A strict-correlation bound on the ground state of two electrons hopping on 5 sites of a square lattice

A finite lattice model has two spin-polarized electrons, at most one per site. The sites are A (1,0), B (0,1), C (1,1), D (1,2), E (1,3):

    A
  B C
    D
    E

The Coulomb pair energy 100/r is rounded to w = 100, 71, 50, 45, 33 at squared distances r² = 1, 2, 4, 5, 9. A uniform field, adding 5 per unit of the first coordinate, gives the rounded site energies v = A 5, B 0, C 5, D 5, E 5. With n_i counting the particles on site i, the Hamiltonian is Ĥ = T + Σ v_i n_i + W, where W is the total repulsion and T hops with amplitude −t = −30 along the bonds AC, BC, CD, DE. E₀ is its lowest eigenvalue.

Bounds are rounded outwards (lower ones down, upper ones up). Gaps come from the printed numbers.

The pair energies are
   B   C   D   E
A 71 100  50  33
B    100  71  45
C        100  50
D            100

Upper bounds. Without hopping, the best configuration (list of occupied sites) is AE, with repulsion 33 and site energy 10, so E₀ ≤ 43. A trial vector from diagonalizing 10 states gives E₀ ≤ −11.83, with ⟨n⟩ = A 0.39, B 0.21, C 0.39, D 0.30, E 0.71. Gaps are relative to the 54.83 that hopping gains.

Lower bounds. For any potential u, Ĥ = (T + Σ (v_i + u_i) n_i) + (W − Σ u_i n_i). The first part describes free fermions, and is at least the sum of its lowest filled levels, which are rounded down here. The second is classical, and is at least its minimum over the 10 configurations.
1. Take u = 0. The filled levels sum to −51.11 − 18.67 = −69.78. The classical minimum is 33, at AE. So E₀ ≥ −36.78 (gap 46%).
2. Take u = −v, which leaves bare hopping. The filled levels sum to −55.44 − 22.97 = −78.41. The classical minimum is 33 + 10 = 43, at AE. So E₀ ≥ −35.41 (gap 43%).
3. Take the mean field of the trial occupations, Σ_{j≠i} w_ij ⟨n_j⟩, rounded and shifted: u = (20, 48, 54, 72, 0). The filled levels sum to −10.78 + 2.47 = −8.31. The classical minimum is 71 − 120 = −49, at BD. So E₀ ≥ −57.31 (gap 83%).
4. Maximize over u, which is Kohn–Sham theory with the strictly correlated functional, and round: u = (0, 14, 19, 23, 4). The filled levels sum to −36.16 − 9.05 = −45.21. The classical minimum is 50 − 23 = 27, at AD (tied with BE and CE). So E₀ ≥ −18.21 (gap 12%).

Before u is rounded, mixtures of the free ground states and of the classical minima share one density, A 0.37, B 0.20, C 0.43, D 0.37, E 0.63 (uncertified). The determinant of the filled levels is itself a trial state, with energy at most −9.8. The gap of 6.38 has two sources: the trial vector lies 1.48 above step 4's sum of levels and 4.90 above its classical minimum. Eight of the vector's likeliest configurations are
configuration | repulsion W | Σu | W − Σu above its minimum | probability
CE | 50 | 23 | 0 | 0.296
AE | 33 | 4 | 2 | 0.248
BE | 45 | 18 | 0 | 0.148
AD | 50 | 23 | 0 | 0.134
CD | 100 | 42 | 31 | 0.082
BD | 71 | 37 | 7 | 0.063
DE | 100 | 27 | 46 | 0.018
AC | 100 | 19 | 54 | 0.0086

Changing the hopping, with u optimized anew and each gap relative to that hopping's gain:
t | E₀ ≥, with u = 0 | E₀ ≥, best u | E₀ ≤ | gap
2 | 34.3 | 42.5218 | 42.5298 | 1.7%
5 | 27.6 | 39.844 | 40.108 | 9.1%
20 | −10.8 | 7.06 | 11.73 | 15%
30 | −36.8 | −18.21 | −11.83 | 12%
50 | −89.0 | −69.14 | −61.64 | 7.2%
200 | −480.9 | −459.23 | −450.41 | 1.8%